BH⁴⁺ at a bond length of 0.28: a lower bound from the local energy of a Jastrow function, built term by term from a shortlist

Two electrons move around these fixed nuclei, with positions (x, y, z) in bohr:
  1: charge 5 at (0, 0, −0.002)
  2: charge 1 at (0, 0, 0.278)
E is the ground-state energy. In atomic units, without the constant repulsion between the nuclei, H = −∇²/2 + V, where ∇ acts on the coordinates of both electrons, u is the distance between them, and V is 1/u plus the sum over electrons and nuclei of −(charge)/(distance). Write Δ for ∇².
A variational calculation with many Gaussians gives −28.223, a little above E (computed). The task is to prove a lower bound without a basis set.

Terms that are alike share a coefficient, and are written as sums:
  Σ is over all the nuclei
  Σ_A is over nucleus 1
  Σ_B is over nucleus 2
  Σ_K is over the pair (1, 2), 0.28 apart
Inside a sum, a is an electron's distance from the first nucleus and b from the second. So |∇a| = 1 and Δa = 2/a, and c = ∇a·∇b is the cosine of the angle between the directions to the two nuclei. Also r² = x² + y² + z². A term for one electron stands for its sum over both.
Terms for both electrons depend on u and, inside a sum, on the electrons' distances a₁ and a₂ from the nucleus, on Hylleraas's coordinates s = a₁ + a₂ and t = a₁ − a₂, and on the scalar product h of their positions measured from it. In those terms p = a₁a₂, and c is instead h/p, the cosine of the angle between the electrons. Then
  |∇s|² = 2, |∇t|² = 2, |∇u|² = 2, |∇h|² = (s² + t²)/2, ∇s·∇t = 0, ∇s·∇u = s(1 − c)/u, ∇s·∇h = sc, ∇t·∇u = t(1 + c)/u, ∇t·∇h = −tc, ∇u·∇h = −u, Δs = 2s/p, Δt = −2t/p, Δu = 4/u, Δh = 0.

The local energy of φ = exp(−S) is
  W = Hφ/φ = V + ΔS/2 − |∇S|²/2.
For any state ψ, integration by parts gives ⟨ψ|H − W|ψ⟩ = ∫|∇ψ − ψ∇φ/φ|²/2 ≥ 0, so E ≥ inf W (Barta's inequality). Here S must be finite inside the region. It may have cusps, but no kink across a surface, which would add a delta function to W. W is concave in the coefficients of S, so optimizing them is a convex problem with one constraint for each configuration, and only a few constraints are active. Adding a multiple of f to S changes W at the rate Δf/2 − ∇S·∇f. It can raise the best bound by at most its coefficient times the sum of these rates, weighted by the active constraints' Lagrange multipliers. Limits are for ε → 0⁺. Where W diverges, the constraint is that its leading coefficient is not negative, and the rates are those of that coefficient. The rates use the printed coefficients. Multipliers and optimized values are only computed. The multipliers add up to 1, apart from those where W diverges, and negligible ones are left out. “Proved” means that W ≥ the bound was verified for all configurations by interval arithmetic on boxes, with 1/r as a coordinate far away, and with each pole bounded through its coefficient. In six dimensions that is costly, so only the last S is proved. To keep it affordable, the optimization holds the coefficient of each pole at a nucleus above 0.06, and that of 1/u above 0.15. The proved bound is rounded down, and the gaps and the final percentage come from the printed energies.

Start with S = α Σ_A(a) + β Σ_B(a), a product of orbitals on all the nuclei. W's poles at the nuclei must not be negative, so α ≥ 5 and β ≥ 1. But far away all the ∇a are parallel, so |∇S|² tends to at least 72, and the best bound is only −36. S needs each cusp only near its own nucleus.

The first new term comes from a scan of logarithms and reciprocals of sums over the nuclei, with constants sized from the charges and the variational calculation. Every candidate in turn is added, with all the coefficients roughly optimized, and one is picked by how much of the gap to the computed E it closes, with a penalty for its length. The other candidates shown are sampled afterwards, favouring those that gain, but leaving out any that beat it or nearly tie.

Round 1. About 60 candidates are tried for a term γf, including these:
  f = ln(Σ(1/(1 + a)²)), for which, with m for the sum, ∇m = Σ((−2/(1 + a)³)∇a), Δm = Σ(6/(1 + a)⁴ − 4/(a(1 + a)³)) and Δf = Δm/m − |∇m|²/m².
  f = 1/Σ(1/(0.5 + a)), for which, with m for the sum, ∇m = Σ((−1/(0.5 + a)²)∇a), Δm = Σ(2/(0.5 + a)³ − 2/(a(0.5 + a)²)) and Δf = 2|∇m|²/m³ − Δm/m².
  f = ln(2 Σ_A(exp(−5a)) + Σ_B(exp(−5a))).
  f = ln(5 Σ_A(exp(−2.5a)) + Σ_B(exp(−2.5a))).
With all the coefficients optimized again:
  f | best γ | bound
  ln(Σ(1/(1 + a)²)) | −1.6 | −31.4
  1/Σ(1/(0.5 + a)) | 3.3 | −30.7
  ln(2 Σ_A(exp(−5a)) + Σ_B(exp(−5a))) | −0.26 | −30.7
  ln(5 Σ_A(exp(−2.5a)) + Σ_B(exp(−2.5a))) | −1.5 | −30.5
Keep ln(5 Σ_A(exp(−2.5a)) + Σ_B(exp(−2.5a))), so that S = α Σ_A(a) + β Σ_B(a) + γ ln(5 Σ_A(exp(−2.5a)) + Σ_B(exp(−2.5a))).
Refined further, the optimum has γ ≈ −1.52, β ≈ −0.0305 and α ≈ 1.6, and before rounding gives inf W ≈ −30.54 (computed), which leaves a gap of 2.3 to the computed E.
At the optimum, the active constraints are:
  (1) electron 1 at (−0.06, 0.1, 0.08), 0.14 from nucleus 1; electron 2 at (0.9/ε, 0, −0.4/ε), far away: multiplier 1
  (2) electron 1 at (ε, 0, −0.002), on nucleus 1; electron 2 at (1/ε, 0, −0.1/ε), far away: εW → α − 2.27γ − 5 (to three digits), multiplier 3.2
  (3) electron 1 at (ε, 0, 0.278), on nucleus 2; electron 2 at (1/ε, 0, 0.3/ε), far away: εW → β − 0.718γ − 1 (to three digits), multiplier 1.1

Later terms often gain nothing until others are there, so a larger search, which is not shown, first makes a shortlist. From about 220 simple terms, sized in the same way, it adds many to S, picking each to reduce the mean square of W's shortfall below a goal near the computed E. It then drops the least useful of them until eight are left, and repeats the adding and dropping twice more.
The later rounds go back to the S of round 1, and only decide in what order to add these terms, and when to stop. Each optimizes roughly with every unused one, then fully with the three that look best, and keeps the best of those. Their pairs are tried too, and the best pair is kept instead if it does clearly better and none of the three gains much alone. Only then are the pairs shown, without near-ties. A few other terms are drawn at random for comparison. They are never kept, and are left out if they nearly tie with the best of the three, or beat it.

Round 2. The shortlist has eight candidates for a term δf, and these look best:
  f = Σ_K(ln(0.02 + ab)), Δf = Σ_K(2a/(b(0.02 + ab)) + 2b/(a(0.02 + ab)) + 2c/(0.02 + ab) − a²/(0.02 + ab)² − b²/(0.02 + ab)² − 2abc/(0.02 + ab)²).
  f = Σ_A(t²/(0.5 + s + u)), Δf = Σ_A(4/(0.5 + s + u) − 4t²/(p(0.5 + s + u)) − 4t²(2 + c)/(u(0.5 + s + u)²) − 2st²/(p(0.5 + s + u)²) + 4st²(1 − c)/(u(0.5 + s + u)³) + 8t²/(0.5 + s + u)³).
  f = Σ_A(t²/(1 + s + u)), Δf = Σ_A(4/(1 + s + u) − 4t²/(p(1 + s + u)) − 4t²(2 + c)/(u(1 + s + u)²) − 2st²/(p(1 + s + u)²) + 4st²(1 − c)/(u(1 + s + u)³) + 8t²/(1 + s + u)³).
Others, for comparison:
  f = z/√(0.2 + r²), Δf = 3r²z/((0.2 + r²)²√(0.2 + r²)) − 5z/((0.2 + r²)√(0.2 + r²)).
  f = Σ_A(t²/((0.5 + s)²(0.5 + u))).
  f = Σ_B(ln(0.2 + s)), Δf = Σ_B(2s/(p(0.2 + s)) − 2/(0.2 + s)²).
With all the coefficients optimized again:
  f | rates at (1), (2), (3) | weighted sum | best δ | bound
  Σ_K(ln(0.02 + ab)) | 7.3, 14, 14 | 68 | 0.021 | −29.96
  Σ_A(t²/(0.5 + s + u)) | −4.7, −1.2, 0 | −8.5 | −0.19 | −30.13
  Σ_A(t²/(1 + s + u)) | −4.7, −1.2, 0 | −8.5 | −0.22 | −30.12
  z/√(0.2 + r²) | −6.4, 0, 0 | −6.4 | −0.099 | −30.20
  Σ_A(t²/((0.5 + s)²(0.5 + u))) | 0, 0, 0 | 0 | no gain (meaning under about 1% of what is left to gain)
  Σ_B(ln(0.2 + s)) | 0, 0, 0 | 0 | no gain
Keep Σ_K(ln(0.02 + ab)), so that S = α Σ_A(a) + β Σ_B(a) + γ ln(5 Σ_A(exp(−2.5a)) + Σ_B(exp(−2.5a))) + δ Σ_K(ln(0.02 + ab)).
Refined further, the optimum has δ ≈ 0.0204, γ ≈ −1.41, β ≈ −0.0366 and α ≈ 1.72, and before rounding gives inf W ≈ −29.96 (computed), which leaves a gap of 1.7.
At the optimum, the active constraints are:
  (1) electron 1 at (0.126, 0, −0.05), 0.13 from nucleus 1; electron 2 at (−0.123, 0.002, 0.48), 0.24 from nucleus 2; u ≈ 0.59: multiplier 0.58
  (2) electron 1 at (−0.054, 0, 0.071), 0.091 from nucleus 1; electron 2 at (9.87, 0, 4.25), 11 from nuclei 1 and 2; u ≈ 11: multiplier 0.42

Round 3. The shortlist has seven candidates for a term ηf, and these look best:
  f = Σ_A(t²/(1 + s + u)).
  f = ln(0.5 + u), Δf = 4/(u(0.5 + u)) − 2/(0.5 + u)².
  f = Σ_A(t²/(0.5 + s + u)).
Others, for comparison:
  f = z/(0.02 + r²)², Δf = 24r²z/(0.02 + r²)⁴ − 20z/(0.02 + r²)³.
  f = ln(0.7 Σ_A(exp(−10a)) + Σ_B(exp(−10a))).
  f = Σ_B(1/(0.2 + s)), Δf = Σ_B(4/(0.2 + s)³ − 2s/(p(0.2 + s)²)).
With all the coefficients optimized again:
  f | rates at (1), (2) | weighted sum | best η | bound
  Σ_A(t²/(1 + s + u)) | −0.65, −9.6 | −4.4 | −0.13 | −29.74
  ln(0.5 + u) | −6.2, −0.58 | −3.8 | −0.11 | −29.75
  Σ_A(t²/(0.5 + s + u)) | −0.70, −9.8 | −4.5 | −0.10 | −29.75
  z/(0.02 + r²)² | 2900, −21000 | −7100 | −0.000011 | −29.93
  ln(0.7 Σ_A(exp(−10a)) + Σ_B(exp(−10a))) | −3.2, 18 | 5.7 | 0.016 | −29.92
  Σ_B(1/(0.2 + s)) | 6.9, −0.016 | 4.0 | 0.0083 | −29.93
Keep Σ_A(t²/(1 + s + u)), so that S = α Σ_A(a) + β Σ_B(a) + γ ln(5 Σ_A(exp(−2.5a)) + Σ_B(exp(−2.5a))) + δ Σ_K(ln(0.02 + ab)) + η Σ_A(t²/(1 + s + u)).
Refined further, the optimum has η ≈ −0.12, δ ≈ 0.00963, γ ≈ −1.4, β ≈ −0.0266 and α ≈ 1.74, and before rounding gives inf W ≈ −29.74 (computed), which leaves a gap of 1.5.
At the optimum, the active constraints are:
  (1) electron 1 at (0.15, 0, 0.027), 0.15 from nucleus 1; electron 2 at (−0.352, 0, 0.213), 0.36 from nucleus 2; u ≈ 0.54: multiplier 0.85
  (2) electron 1 at (0.085, 0, −0.104), 0.13 from nucleus 1; electron 2 at (−0.046, 0.001, 0.41), 0.14 from nucleus 2; u ≈ 0.53: multiplier 0.15
  (3) electron 1 at (ε², 0, −0.002), on nucleus 1; electron 2 at (ε, 0, −0.002), on nucleus 1; u → 0: ε²W → α − 2.27γ + 14δ − 5 (to three digits), multiplier 1

Round 4. The shortlist has six candidates for a term ζf, and these look best:
  f = ln(Σ(1/(0.3 + a²))), for which, with m for the sum, ∇m = Σ((−2a/(0.3 + a²)²)∇a), Δm = Σ(8a²/(0.3 + a²)³ − 6/(0.3 + a²)²) and Δf = Δm/m − |∇m|²/m².
  f = z²/(0.2 + r²)², Δf = 2/(0.2 + r²)² − 28z²/(0.2 + r²)³ + 24r²z²/(0.2 + r²)⁴.
  f = ln(0.5 + u).
Another, for comparison:
  f = Σ_A(u²/(0.5 + s)²), Δf = Σ_A(12/(0.5 + s)² − 8s(1 − c)/(0.5 + s)³ − 4su²/(p(0.5 + s)³) + 12u²/(0.5 + s)⁴).
With all the coefficients optimized again:
  f | rates at (1), (2), (3) | weighted sum | best ζ | bound
  ln(Σ(1/(0.3 + a²))) | −0.78, −2.2, 0 | −0.99 | −0.19 | −29.63
  z²/(0.2 + r²)² | 19, −31, 0 | 12 | 0.0044 | −29.71
  ln(0.5 + u) | −6.6, −7.0, 0 | −6.7 | −0.11 | −29.15
  Σ_A(u²/(0.5 + s)²) | −5.1, −6.1, 0 | −5.3 | −0.13 | −29.31
Keep ln(0.5 + u), so that S = α Σ_A(a) + β Σ_B(a) + γ ln(5 Σ_A(exp(−2.5a)) + Σ_B(exp(−2.5a))) + δ Σ_K(ln(0.02 + ab)) + η Σ_A(t²/(1 + s + u)) + ζ ln(0.5 + u).
Refined further, the optimum has ζ ≈ −0.112, η ≈ −0.248, δ ≈ 0.0173, γ ≈ −1.46, β ≈ 0.00322 and α ≈ 1.5, and before rounding gives inf W ≈ −29.15 (computed), which leaves a gap of 0.93.
At the optimum, the active constraints are:
  (1) electron 1 at (0.077, 0.002, 0.025), 0.082 from nucleus 1; electron 2 at (0.316, 0, 0.278), 0.32 from nucleus 2; u ≈ 0.35: multiplier 0.4
  (2) electron 1 at (0.14, 0, 0), 0.14 from nucleus 1; electron 2 at (−0.21, 0, 0.05), 0.22 from nucleus 1; u ≈ 0.35: multiplier 0.31
  (3) electron 1 at (0, 0, 0.46), 0.18 from nucleus 2; electron 2 at (0, 0, −1/ε), far away: multiplier 0.29

Round 5. The shortlist has five candidates for a term κf, and these look best:
  f = ln(Σ(1/(0.3 + a²))).
  f = Σ_A(t²/(0.5 + s + u)).
  f = Σ_A(ln(0.2 + s)), Δf = Σ_A(2s/(p(0.2 + s)) − 2/(0.2 + s)²).
Others, for comparison:
  f = Σ_A(u²/(0.5 + s)²).
  f = Σ_B(1/(1 + s)), Δf = Σ_B(4/(1 + s)³ − 2s/(p(1 + s)²)).
  f = ln(Σ(a)), for which, with m for the sum, ∇m = Σ((1)∇a), Δm = Σ(2/a) and Δf = Δm/m − |∇m|²/m².
  f = Σ_B(u²/(1 + s)), Δf = Σ_B(12/(1 + s) − 4s(1 − c)/(1 + s)² − 2su²/(p(1 + s)²) + 4u²/(1 + s)³).
With all the coefficients optimized again:
  f | rates at (1), (2), (3) | weighted sum | best κ | bound
  ln(Σ(1/(0.3 + a²))) | −4.7, −5.1, 1.0 | −3.2 | −0.16 | −28.79
  Σ_A(t²/(0.5 + s + u)) | −4.5, 1.4, 3.2 | −0.44 | −0.47 | −29.03
  Σ_A(ln(0.2 + s)) | 4.7, 0.42, 0 | 2.0 | 0.098 | −29.01
  Σ_A(u²/(0.5 + s)²) | 5.1, −5.1, 0 | 0.46 | 0.055 | −29.14
  Σ_B(1/(1 + s)) | −0.61, 0.0085, 0 | −0.24 | −0.14 | −29.13
  ln(Σ(a)) | 15.6, −5.31, −10.4 | 1.6 | no gain
  Σ_B(u²/(1 + s)) | 3.2, −0.86, −16 | −3.6 | −0.041 | −29.05
Keep ln(Σ(1/(0.3 + a²))), so that S = α Σ_A(a) + β Σ_B(a) + γ ln(5 Σ_A(exp(−2.5a)) + Σ_B(exp(−2.5a))) + δ Σ_K(ln(0.02 + ab)) + η Σ_A(t²/(1 + s + u)) + ζ ln(0.5 + u) + κ ln(Σ(1/(0.3 + a²))).
Refined further, the optimum has κ ≈ −0.153, ζ ≈ −0.143, η ≈ −0.437, δ ≈ 0.0261, γ ≈ −1.27, β ≈ −0.0789 and α ≈ 1.8, and before rounding gives inf W ≈ −28.79 (computed), which leaves a gap of 0.57.
At the optimum, the active constraints are:
  (1) electron 1 at (0.37, 0, 0.08), 0.38 from nucleus 1; electron 2 at (−0.37, 0, 0.08), 0.38 from nucleus 1; u ≈ 0.74: multiplier 0.37
  (2) electron 1 at (0.12, 0, 0), 0.12 from nucleus 1; electron 2 at (0.44, 0, 0.12), 0.46 from nucleus 1; u ≈ 0.34: multiplier 0.33
  (3) electron 1 at (0, 0, 0.065), 0.067 from nucleus 1; electron 2 at (0.001, 0, −0.109), 0.11 from nucleus 1; u ≈ 0.17: multiplier 0.11
  (4) electron 1 at (0, 0, 0.42), 0.14 from nucleus 2; electron 2 at (0, 0, −1/ε), far away: multiplier 0.1
  (5) electron 1 at (0, 0, 0.08), 0.082 from nucleus 1; electron 2 at (0, 0, 0.38), 0.10 from nucleus 2; u ≈ 0.30: multiplier 0.09
  (6) electron 1 at (ε², 0, −0.002), on nucleus 1; electron 2 at (0.4ε, 0, −0.002 − 0.9ε), on nucleus 1; u → 0: ε²W → α − 2.27γ + 14δ − 5 (to three digits), multiplier 0.38

Round 6. The shortlist has four candidates for a term νf, and these look best:
  f = z²/(0.2 + r²)².
  f = Σ_A(ln(0.2 + s)).
  f = Σ_A(t²/(0.5 + s + u)).
Others, for comparison:
  f = Σ(ln(0.5 + s)), Δf = Σ(2s/(p(0.5 + s)) − 2/(0.5 + s)²).
  f = Σ_B(t²/(0.5 + s)), Δf = Σ_B(4/(0.5 + s) − 4t²/(p(0.5 + s)) − 2st²/(p(0.5 + s)²) + 4t²/(0.5 + s)³).
With all the coefficients optimized again:
  f | rates at (1), (2), (3), (4), (5), (6) | weighted sum | best ν | bound
  z²/(0.2 + r²)² | 15, 27, −11, −23, −31, 0 | 8.2 | 0.0023 | −28.78
  Σ_A(ln(0.2 + s)) | −6.1, −1.2, 33, 0, 5.6, 5.0 | 3.4 | 0.053 | −28.72
  Σ_A(t²/(0.5 + s + u)) | 1.0, −2.1, 1.7, 3.6, −4.4, 0 | −0.17 | −0.31 | −28.77
  Σ(ln(0.5 + s)) | −7.5, −2.0, 25, 0, 21, 2.0 | 2.0 | 0.026 | −28.77
  Σ_B(t²/(0.5 + s)) | 1.5, 0.84, −1.9, −8.0, 3.5, 0 | 0.14 | no gain
Keep Σ_A(ln(0.2 + s)), so that S = α Σ_A(a) + β Σ_B(a) + γ ln(5 Σ_A(exp(−2.5a)) + Σ_B(exp(−2.5a))) + δ Σ_K(ln(0.02 + ab)) + η Σ_A(t²/(1 + s + u)) + ζ ln(0.5 + u) + κ ln(Σ(1/(0.3 + a²))) + ν Σ_A(ln(0.2 + s)).
Refined further, the optimum has ν ≈ 0.0528, κ ≈ −0.166, ζ ≈ −0.145, η ≈ −0.532, δ ≈ 0.0136, γ ≈ −1.33, β ≈ −0.075 and α ≈ 1.63, and before rounding gives inf W ≈ −28.73 (computed), which leaves a gap of 0.51.
At the optimum, the active constraints are:
  (1) electron 1 at (−0.32, 0, 0.04), 0.32 from nucleus 1; electron 2 at (0.32, 0, 0.04), 0.32 from nucleus 1; u ≈ 0.64: multiplier 0.47
  (2) electron 1 at (0.085, 0, −0.002), 0.085 from nucleus 1; electron 2 at (0.339, 0, 0.05), 0.34 from nucleus 1; u ≈ 0.26: multiplier 0.34
  (3) electron 1 at (0, 0, 0.77), 0.49 from nucleus 2; electron 2 at (0, 0, −1/ε), far away: multiplier 0.06
  (4) electron 1 at (0.03, 0, 0.34), 0.069 from nucleus 2; electron 2 at (0.14, 0, −0.05), 0.15 from nucleus 1; u ≈ 0.41: multiplier 0.05
  (5) electron 1 at (0.16, 0, 0.01), 0.16 from nucleus 1; electron 2 at (−0.16, 0, 0.01), 0.16 from nucleus 1; u ≈ 0.32: multiplier 0.04
  (6) electron 1 at (0, 0, 0.05), 0.052 from nucleus 1; electron 2 at (0, 0, 0.22), 0.058 from nucleus 2; u ≈ 0.17: multiplier 0.04

Round 7. The shortlist has three candidates for a term τf:
  f = Σ_A(t²/(0.5 + s + u)).
  f = z²/(0.2 + r²)².
  f = Σ_A(t²/(0.5 + s)³), Δf = Σ_A(4/(0.5 + s)³ − 4t²/(p(0.5 + s)³) − 6st²/(p(0.5 + s)⁴) + 24t²/(0.5 + s)⁵).
Others, for comparison:
  f = Σ_B(a²/(0.5 + a)), Δf = Σ_B(6/(0.5 + a) − 6a/(0.5 + a)² + 2a²/(0.5 + a)³).
  f = √(0.05 + r²), Δf = 3/√(0.05 + r²) − r²/((0.05 + r²)√(0.05 + r²)).
  f = Σ_A(t²/(0.5 + s)²), Δf = Σ_A(4/(0.5 + s)² − 4t²/(p(0.5 + s)²) − 4st²/(p(0.5 + s)³) + 12t²/(0.5 + s)⁴).
With all the coefficients optimized again:
  f | rates at (1), (2), (3), (4), (5), (6) | weighted sum | best τ | bound
  Σ_A(t²/(0.5 + s + u)) | 1.1, −3.1, 5.1, 0.50, 1.8, −4.2 | −0.30 | −0.51 | −28.67
  z²/(0.2 + r²)² | 21, 33, 2.9, −19, 39, −26 | 21 | 0.0032 | −28.69
  Σ_A(t²/(0.5 + s)³) | 1.3, −3.0, 0, 1.1, 3.6, −8.0 | −0.53 | no gain
  Σ_B(a²/(0.5 + a)) | −1.17, 0.800, −7.33, 3.46, 1.77, 10.9 | −0.038 | no gain
  √(0.05 + r²) | −2.3, 2.9, −9.1, 0.86, 4.0, 7.1 | −0.15 | no gain
  Σ_A(t²/(0.5 + s)²) | 1.5, −2.9, 0, 0.86, 3.0, −5.7 | −0.35 | −0.024 | −28.72
Keep Σ_A(t²/(0.5 + s + u)), so that S = α Σ_A(a) + β Σ_B(a) + γ ln(5 Σ_A(exp(−2.5a)) + Σ_B(exp(−2.5a))) + δ Σ_K(ln(0.02 + ab)) + η Σ_A(t²/(1 + s + u)) + ζ ln(0.5 + u) + κ ln(Σ(1/(0.3 + a²))) + ν Σ_A(ln(0.2 + s)) + τ Σ_A(t²/(0.5 + s + u)).
Refined further, the optimum has τ ≈ −0.529, ν ≈ 0.0503, κ ≈ −0.174, ζ ≈ −0.156, η ≈ 0.19, δ ≈ 0.0127, γ ≈ −1.35, β ≈ −0.0857 and α ≈ 1.59, and before rounding gives inf W ≈ −28.67 (computed), which leaves a gap of 0.45.
At the optimum, the active constraints are:
  (1) electron 1 at (0.149, 0, −0.006), 0.15 from nucleus 1; electron 2 at (0.524, 0, 0.128), 0.54 from nucleus 1; u ≈ 0.40: multiplier 0.48
  (2) electron 1 at (−0.124, 0, 0.008), 0.12 from nucleus 1; electron 2 at (0.124, 0, 0.008), 0.12 from nucleus 1; u ≈ 0.25: multiplier 0.28
  (3) electron 1 at (0.38, 0, 0.05), 0.38 from nucleus 1; electron 2 at (−0.38, 0, 0.05), 0.38 from nucleus 1; u ≈ 0.76: multiplier 0.18
  (4) electron 1 at (0, 0, 0.34), 0.062 from nucleus 2; electron 2 at (0, 0, 0.94), 0.66 from nucleus 2; u ≈ 0.60: multiplier 0.04
  (5) electron 1 at (0.02, 0, 0.22), 0.061 from nucleus 2; electron 2 at (0.1, 0, −0.05), 0.11 from nucleus 1; u ≈ 0.28: multiplier 0.02
  (6) electron 1 at (ε, 0, 0.278), on nucleus 2; electron 2 at (0.12, 0, −0.05), 0.13 from nucleus 1; u ≈ 0.35: εW → β − 0.718γ + 14δ − 1 (to three digits), multiplier 0.42

Round 8. The shortlist has two candidates for a term ξf:
  f = Σ_A(t²/(0.5 + s)³).
  f = z²/(0.2 + r²)².
Another, for comparison:
  f = Σ(h/(1 + s)²), Δf = Σ(−4hs/(p(1 + s)³) − 4sc/(1 + s)³ + 12h/(1 + s)⁴).
With all the coefficients optimized again:
  f | rates at (1), (2), (3), (4), (5), (6) | weighted sum | best ξ | bound
  Σ_A(t²/(0.5 + s)³) | 0.30, 4.8, 0.98, 1.0, 2.3, 0 | 1.8 | 0.20 | −28.48
  z²/(0.2 + r²)² | 24, 43, 16, −32, −21, 0 | 25 | 0.0024 | −28.63
  Σ(h/(1 + s)²) | −2.4, 1.3, 2.2, −2.8, 0.28, 0 | −0.50 | −0.067 | −28.65
Keep Σ_A(t²/(0.5 + s)³), so that S = α Σ_A(a) + β Σ_B(a) + γ ln(5 Σ_A(exp(−2.5a)) + Σ_B(exp(−2.5a))) + δ Σ_K(ln(0.02 + ab)) + η Σ_A(t²/(1 + s + u)) + ζ ln(0.5 + u) + κ ln(Σ(1/(0.3 + a²))) + ν Σ_A(ln(0.2 + s)) + τ Σ_A(t²/(0.5 + s + u)) + ξ Σ_A(t²/(0.5 + s)³).
Refined further, the optimum has ξ ≈ 0.197, τ ≈ −1.69, ν ≈ 0.0529, κ ≈ −0.17, ζ ≈ −0.189, η ≈ 1.45, δ ≈ 0.0154, γ ≈ −1.33, β ≈ −0.0775 and α ≈ 1.62, and before rounding gives inf W ≈ −28.484 (computed), which leaves a gap of 0.26.
At the optimum, the active constraints with the largest multipliers, apart from those where W diverges, are:
  (1) electron 1 at (0.08, 0.2, 0), 0.22 from nucleus 1; electron 2 at (0.47, 0, 0.13), 0.49 from nuclei 1 and 2; u ≈ 0.46: multiplier 0.55
  (2) electron 1 at (0.099, 0.001, −0.032), 0.10 from nucleus 1; electron 2 at (0.123, 0, 0.174), 0.16 from nucleus 2; u ≈ 0.21: multiplier 0.17
  (3) electron 1 at (0.08, 0, −0.01), 0.080 from nucleus 1; electron 2 at (−0.4, 0, 0.09), 0.41 from nucleus 1; u ≈ 0.49: multiplier 0.11
  (4) electron 1 at (0.1, 0, −0.04), 0.11 from nucleus 1; electron 2 at (0.14, 0, 0.16), 0.18 from nucleus 2; u ≈ 0.20: multiplier 0.1

Round 9. The shortlist has one candidate for a term θf:
  f = z²/(0.2 + r²)².
Others, for comparison:
  f = 1/(0.02 + r²), Δf = 8r²/(0.02 + r²)³ − 6/(0.02 + r²)².
  f = Σ_B(t²/(0.2 + s)²), Δf = Σ_B(4/(0.2 + s)² − 4t²/(p(0.2 + s)²) − 4st²/(p(0.2 + s)³) + 12t²/(0.2 + s)⁴).
With all the coefficients optimized again:
  f | best θ | bound
  z²/(0.2 + r²)² | 0.0022 | −28.461
  1/(0.02 + r²) | no gain
  Σ_B(t²/(0.2 + s)²) | no gain
Keep z²/(0.2 + r²)², so that S = α Σ_A(a) + β Σ_B(a) + γ ln(5 Σ_A(exp(−2.5a)) + Σ_B(exp(−2.5a))) + δ Σ_K(ln(0.02 + ab)) + η Σ_A(t²/(1 + s + u)) + ζ ln(0.5 + u) + κ ln(Σ(1/(0.3 + a²))) + ν Σ_A(ln(0.2 + s)) + τ Σ_A(t²/(0.5 + s + u)) + ξ Σ_A(t²/(0.5 + s)³) + θz²/(0.2 + r²)².
Refined further, the optimum has θ ≈ 0.00226, ξ ≈ 0.19, τ ≈ −1.71, ν ≈ 0.0523, κ ≈ −0.164, ζ ≈ −0.189, η ≈ 1.5, δ ≈ 0.0142, γ ≈ −1.37, β ≈ −0.0819 and α ≈ 1.55, and before rounding gives inf W ≈ −28.462 (computed), which leaves a gap of 0.24.

With the coefficients rounded one at a time, optimizing the rest again, and with room left for the interval arithmetic,
  S = 1.575 Σ_A(a) − 0.077 Σ_B(a) − 1.36 ln(5 Σ_A(exp(−2.5a)) + Σ_B(exp(−2.5a))) + 0.015 Σ_K(ln(0.02 + ab)) + 1.57 Σ_A(t²/(1 + s + u)) − 0.19 ln(0.5 + u) − 0.16 ln(Σ(1/(0.3 + a²))) + 0.05 Σ_A(ln(0.2 + s)) − 1.77 Σ_A(t²/(0.5 + s + u)) + 0.2 Σ_A(t²/(0.5 + s)³) + 0.002z²/(0.2 + r²)²
is proved to give E ≥ −28.49. Without the electrons' repulsion the energy would be −31.37 (computed), so the bound recovers about 92% of what the repulsion adds.